Testing second-order perturbation theory for a Coulomb-plus-linear potential in three dimensions

(a) A particle in three dimensions has H = −∇² + V with V = r/5 − 4/r (ħ²/2m = 1). E₀ is its lowest energy with angular momentum ℓ = 1. Let C be the energy through second order in P = r/5. First order is too high and the second-order term is negative, which suggests E₀ ≥ C. Prove or refute this.
(b) As in (a), with V = 2r/5 − 4/r and P = 2r/5.
(c) As in (a), with V = r − 4/r and P = r.

Bounds are rounded outwards (lower ones down, upper ones up), and energy variances are rounded up. Gaps and percentages come from the rounded numbers as printed.

(a) Writing ψ = rYf(r), with Y a spherical harmonic, makes f a radial function in 5 dimensions, with ∇²f = f″ + 4f′/r and weight r⁴.

Without P the state is φ = e^(−r), at energy −1. Averaging over the normalized φ², ⟨rⁿ⁺¹⟩/⟨rⁿ⟩ = (n + 5)/2, so ⟨r⟩ = 5/2, ⟨r²⟩ = 15/2 and ⟨r³⟩ = 105/4. Then the first order is ⟨r/5⟩ = 1/2. The correction gφ solves −∇²g + 2g′ = 1/2 − r/5, and matching powers gives g = −r²/20. The second order is
  ⟨g(P − 1/2)⟩ = ⟨−r³/100 + r²/40⟩ = −21/80 + 3/16 = −3/40
so C = −1 + 1/2 − 3/40 = −23/40 = −0.575.

Let E₁ be the next level in this sector. The Coulomb potential V₀ = −6/r has levels eₙ = −9/(n + 2)². Since
  r(V − V₀ − 5/4) = r²/5 − 5r/4 + 2 = (1/5)(r − 25/8)² + 3/64 ≥ 0
min–max gives E₁ ≥ −1 + 5/4 = 1/4. If E₁ ≥ ρ, then (H − E₀)(H − ρ) ≥ 0, so a state of mean energy η < ρ and variance σ² gives Temple's bounds η − σ²/(ρ − η) ≤ E₀ ≤ η.

For f = φ = e^(−7r/6), (H + 49/36)f = (r/5 + 2/(3r))φ. Averaging over the normalized φ², ⟨rⁿ⁺¹⟩/⟨rⁿ⟩ = 3(n + 5)/7, so ⟨1/r²⟩ = 49/108, ⟨1/r⟩ = 7/12, ⟨r⟩ = 15/7 and ⟨r²⟩ = 270/49. Then
  (f, (H + 49/36)f) = ⟨r/5 + 2/(3r)⟩ = 3/7 + 7/18 = 103/126
  ‖(H + 49/36)f‖² = ⟨r²/25 + 4/15 + 4/(9r²)⟩ = 54/245 + 4/15 + 49/243 = 41003/59535
so η = −49/36 + 103/126 = −137/252 and σ² = 41003/59535 − (103/126)² < 0.0205. Thus E₀ ≥ −137/252 − 0.0205/(1/4 + 137/252) > −0.5695. That exceeds C, so the claim is true here.

So −0.5695 ≤ E₀ ≤ −0.5436, a gap of 1.9% of the kinetic energy (1.38). Numerically (uncertified) E₀ ≈ −0.54924. On the same scale the lower bound misses it by 1.5%, and the upper by 0.41%. C = −0.575 lies below the numerical E₀ by 1.9% of that scale.

(b) Without P the state is φ = e^(−r), at energy −1. Averaging over the normalized φ², ⟨rⁿ⁺¹⟩/⟨rⁿ⟩ = (n + 5)/2, so ⟨r⟩ = 5/2, ⟨r²⟩ = 15/2 and ⟨r³⟩ = 105/4. Then the first order is ⟨2r/5⟩ = 1. The correction gφ solves −∇²g + 2g′ = 1 − 2r/5, and matching powers gives g = −r²/10. The second order is
  ⟨g(P − 1)⟩ = ⟨−r³/25 + r²/10⟩ = −21/20 + 3/4 = −3/10
so C = −1 + 1 − 3/10 = −3/10 = −0.3.

For real W(r), integrating ‖f′ + Wf‖² by parts gives H = A†A + U, with A = d/dr + W and U = V + div W − W², where div W = W′ + 4W/r (it is enough to treat f that vanish near r = 0). As A†A ≥ 0, E₀ ≥ inf U, and a number lies under U if the difference can be written with no negative term. With W = a, U = 2r/5 − a² + (4a − 4)/r, and inf U is largest near a = 1.25. For W = 63/50,
  div W = 126/(25r) and W² = 3969/2500
  U = 2r/5 − 3969/2500 + 26/(25r)
  r(U + 149/500) = 2r²/5 − 806r/625 + 26/25 = (2/5)(r − 403/250)² + 91/156250 ≥ 0
so E₀ ≥ −149/500 = −0.298. That exceeds C, so the claim is true here.

Upper bound. The mean energy of any trial state is at least E₀. The state f = e^(−ar) has ⟨rⁿ⁺¹⟩/⟨rⁿ⟩ = (n + 5)/(2a), and kinetic energy a². So ⟨H⟩ = a² + 1/a − 2a, which has a minimum near a = 1.30, and a = 4/3 gives E₀ ≤ 16/9 + 3/4 − 8/3 = −5/36 < −0.1388.

A more flexible state does better. Take f = (1 + r)φ with φ = e^(−5r/3), so that f′/φ = −5r/3 − 2/3. Averaging over the normalized φ², ⟨rⁿ⁺¹⟩/⟨rⁿ⟩ = 3(n + 5)/10, so ⟨1/r⟩ = 5/6, ⟨r⟩ = 3/2, ⟨r²⟩ = 27/10 and ⟨r³⟩ = 567/100. Then
  norm = ⟨r² + 2r + 1⟩ = 27/10 + 3 + 1 = 67/10
  kinetic = ⟨25r²/9 + 20r/9 + 4/9⟩ = 15/2 + 10/3 + 4/9 = 203/18
  potential = ⟨2r³/5 + 4r²/5 − 18r/5 − 8 − 4/r⟩ = 567/250 + 54/25 − 27/5 − 8 − 10/3 = −9229/750
and E₀ ≤ (203/18 − 9229/750)/(67/10) = −2312/15075 < −0.1533.

So −0.2980 ≤ E₀ ≤ −0.1533, a gap of 8.7% of the kinetic energy (1.66). Numerically (uncertified) E₀ ≈ −0.15452. On the same scale the lower bound misses it by 8.6%, and the upper bounds −0.1388 and −0.1533 by 0.95% and 0.073%. C = −0.3 lies below the numerical E₀ by 8.8% of that scale.

(c) Without P the state is φ = e^(−r), at energy −1. Averaging over the normalized φ², ⟨rⁿ⁺¹⟩/⟨rⁿ⟩ = (n + 5)/2, so ⟨r⟩ = 5/2, ⟨r²⟩ = 15/2 and ⟨r³⟩ = 105/4. Then the first order is ⟨r⟩ = 5/2. The correction gφ solves −∇²g + 2g′ = 5/2 − r, and matching powers gives g = −r²/4. The second order is
  ⟨g(P − 5/2)⟩ = ⟨−r³/4 + 5r²/8⟩ = −105/16 + 75/16 = −15/8
so C = −1 + 5/2 − 15/8 = −3/8 = −0.375.

With W = a, U = r − a² + (4a − 4)/r, and inf U is largest near a = 1.47. For W = 3/2,
  div W = 6/r and W² = 9/4
  U = r − 9/4 + 2/r
  r(U − 1/2) = r² − 11r/4 + 2 = (r − 11/8)² + 7/64 ≥ 0
so E₀ ≥ 1/2 = 0.5. That exceeds C, so the claim is true here.

Upper bound. Take f = φ = r^(2/5) e^(−9r/5), so that f′/φ = 2/(5r) − 9/5. Averaging over the normalized φ², ⟨rⁿ⁺¹⟩/⟨rⁿ⟩ = (5n + 29)/18, so ⟨1/r²⟩ = 27/38, ⟨1/r⟩ = 3/4 and ⟨r⟩ = 29/18. Then
  kinetic = ⟨81/25 − 36/(25r) + 4/(25r²)⟩ = 81/25 − 27/25 + 54/475 = 216/95
  potential = ⟨r − 4/r⟩ = 29/18 − 3 = −25/18
and E₀ ≤ 216/95 − 25/18 = 1513/1710 < 0.885.

So 0.500 ≤ E₀ ≤ 0.885, a gap of 17% of the kinetic energy (2.30). Numerically (uncertified) E₀ ≈ 0.8744. On the same scale the lower bound misses it by 16%, and the upper by 0.46%. C = −0.375 lies below the numerical E₀ by 54% of that scale.